Is Seidl's plan optimal for four particles with a Lorentzian repulsion?

On a continuous line, the unit cells from x = 0 to 13 have constant densities ρ = A 0.1, B 0.1, C 0.1, D 0.1, E 0.1, F 0.2, G 0.2, H 0.3, J 0.3, K 0.4, L 0.5, M 0.7, P 0.9. Pairs at distance d repel with w = 49/(d² + 49). V is the least mean repulsion of any plan, a joint distribution of the 4 positions with density ρ.

Bounds on V are rounded outwards (lower ones down, upper ones up), and percentages come from the printed numbers. Numbers after “at least” are rounded down, and those after “within” up, as is the constant κ.

With ∫xρ = 36.8 and ∫x²ρ ≈ 381.933, the mean d² of a pair is at most (2/3)(381.933 − 1354.24/4) ≈ 28.92, which would need a fixed centre of mass. As w is falling and convex in d², V ≥ 3.773.

The running totals of ρ are 0.1, 0.2, 0.3, 0.4, 0.5, 0.7, 0.9, 1.2, 1.5, 1.9, 2.4, 3.1, 4. Seidl's plan puts particles where they reach t, t + 1, t + 2 and t + 3, for t uniform in (0, 1), moving linearly through
t | positions | repulsion, at the unrounded positions
0 | 0, 7.33, 10.2, 11.86 | 3.564
0.1 | 1, 7.67, 10.4, 12 | 3.710
0.2 | 2, 8, 10.6, 12.11 | 3.877
0.3 | 3, 8.33, 10.8, 12.22 | 4.058
0.4 | 4, 8.67, 11, 12.33 | 4.256
0.5 | 5, 9, 11.14, 12.44 | 4.474
0.7 | 6, 9.5, 11.43, 12.67 | 4.678
0.9 | 7, 10, 11.71, 12.89 | 4.889
1 | 7.33, 10.2, 11.86, 13 | 4.949
Integrating over t gives V ≤ 4.35497. The plan would be optimal if w were convex in d, but w is concave below d ≈ 4.04. The tangent at d = 7 stays under w down to 0, and using it on that stretch makes w convex and gives V ≥ 4.13908. The two differ because neighbours come within 1.15.

A plan on cell centres becomes a continuous one, with the same distances, when all particles slide together across their cells. This one gives V ≤ 4.345:
probability | cells | d | repulsion, rounded
0.1 | AJMM | 8, 11, 11, 3, 3, 0 | 0.434 + 0.288 + 0.288 + 0.845 + 0.845 + 1.000 = 3.700
0.1 | BJMM | 7, 10, 10, 3, 3, 0 | 0.500 + 0.329 + 0.329 + 0.845 + 0.845 + 1.000 = 3.848
0.1 | CKLP | 7, 8, 10, 1, 3, 2 | 0.500 + 0.434 + 0.329 + 0.980 + 0.845 + 0.925 = 4.013
0.1 | DKLP | 6, 7, 9, 1, 3, 2 | 0.576 + 0.500 + 0.377 + 0.980 + 0.845 + 0.925 = 4.203
0.1 | EKLP | 5, 6, 8, 1, 3, 2 | 0.662 + 0.576 + 0.434 + 0.980 + 0.845 + 0.925 = 4.422
0.1 | FKMP | 4, 6, 7, 2, 3, 1 | 0.754 + 0.576 + 0.500 + 0.925 + 0.845 + 0.980 = 4.580
0.1 | FLLP | 5, 5, 7, 0, 2, 2 | 0.662 + 0.662 + 0.500 + 1.000 + 0.925 + 0.925 = 4.674
0.1 | GHMP | 1, 5, 6, 4, 5, 1 | 0.980 + 0.662 + 0.576 + 0.754 + 0.662 + 0.980 = 4.614
0.1 | GJMP | 2, 5, 6, 3, 4, 1 | 0.925 + 0.662 + 0.576 + 0.845 + 0.754 + 0.980 = 4.742
0.1 | HHPP | 0, 5, 5, 5, 5, 0 | 1.000 + 0.662 + 0.662 + 0.662 + 0.662 + 1.000 = 4.648

For a lower bound, take any plan and round each coordinate up or down at random, independently and without bias, to a mesh of spacing h. That adds a variance of h²/6 on average, so if w″ ≤ κ the repulsion rises by at most κh²/6 for each pair, or κh² in all. Here w″ peaks at d² = 49, and κ = 0.0103 suffices. Whatever the plan, each cell's weight goes equally to its ends, giving node occupations m. So for any potential u on the nodes, the rounded plan costs at least the mesh bound, Σmu + min(repulsion − Σu), minimized over all their configurations. For h = 1, with an optimal u rounded:
x = 0, 1, 2, 3, 4, 5, 6, 7, 8, 9, 10, 11, 12, 13: m = 0.05, 0.1, 0.1, 0.1, 0.1, 0.15, 0.2, 0.25, 0.3, 0.35, 0.45, 0.6, 0.8, 0.45; u = 0, 0.141, 0.299, 0.48, 0.681, 0.909, 1.153, 1.38, 1.543, 1.645, 1.7, 1.674, 1.553, 1.353
Rounded down, Σmu is 5.5313 and the minimum is −1.2174, with particles at 7, 7, 12 and 12.

Finer meshes, with upper bounds from sliding plans across cells of side h (the best of which stands for V in gap/V), give
h | nodes | mesh bound | κh², rounded up | V ≥ | V ≤ | gap/V | time
1 | 14 | 4.313 | 0.011 | 4.302 | 4.345 | 0.99% | 0.03 s
1/2 | 27 | 4.3266 | 0.0026 | 4.3240 | 4.3339 | 0.23% | 0.06 s
1/4 | 53 | 4.32965 | 0.00065 | 4.32900 | 4.33143 | 0.056% | 0.4 s
1/8 | 105 | 4.33038 | 0.00017 | 4.33021 | 4.33084 | 0.015% | 4 s

In the finest mesh plan, particles can coincide, and the centre of mass has variance 0.42, against 0.91 in Seidl's. A particle's mean distance to its nearest neighbour, by its cell, is (uncertified)
cell | A | B | C | D | E | F | G | H | J | K | L | M | P
Seidl's plan | 7.00 | 6.33 | 5.67 | 5.00 | 4.33 | 3.75 | 3.25 | 2.80 | 2.39 | 1.93 | 1.54 | 1.29 | 1.31
mesh plan | 7.77 | 7.17 | 6.53 | 6.04 | 5.44 | 4.25 | 1.74 | 0.58 | 2.59 | 1.30 | 0.71 | 0.61 | 1.27

The best of these bounds are 4.33021 ≤ V ≤ 4.33084, so Seidl's plan is too high by at least 0.55%. Changing the range in w = s/(d² + s), and taking the better of the mesh h = 1/8 and the bounds from Seidl's plan:
s | V ≥ | V ≤ | Seidl's plan | which is
4 | 1.7453 | 1.7476 | 1.7476 | within 0.14%, but not proved optimal
16 | 3.1841 | 3.1855 | 3.1907 | too high by at least 0.16%
121 | 5.0527 | 5.0531 | 5.0852 | too high by at least 0.63%
441 | 5.6612 | 5.6614 | 5.6812 | too high by at least 0.34%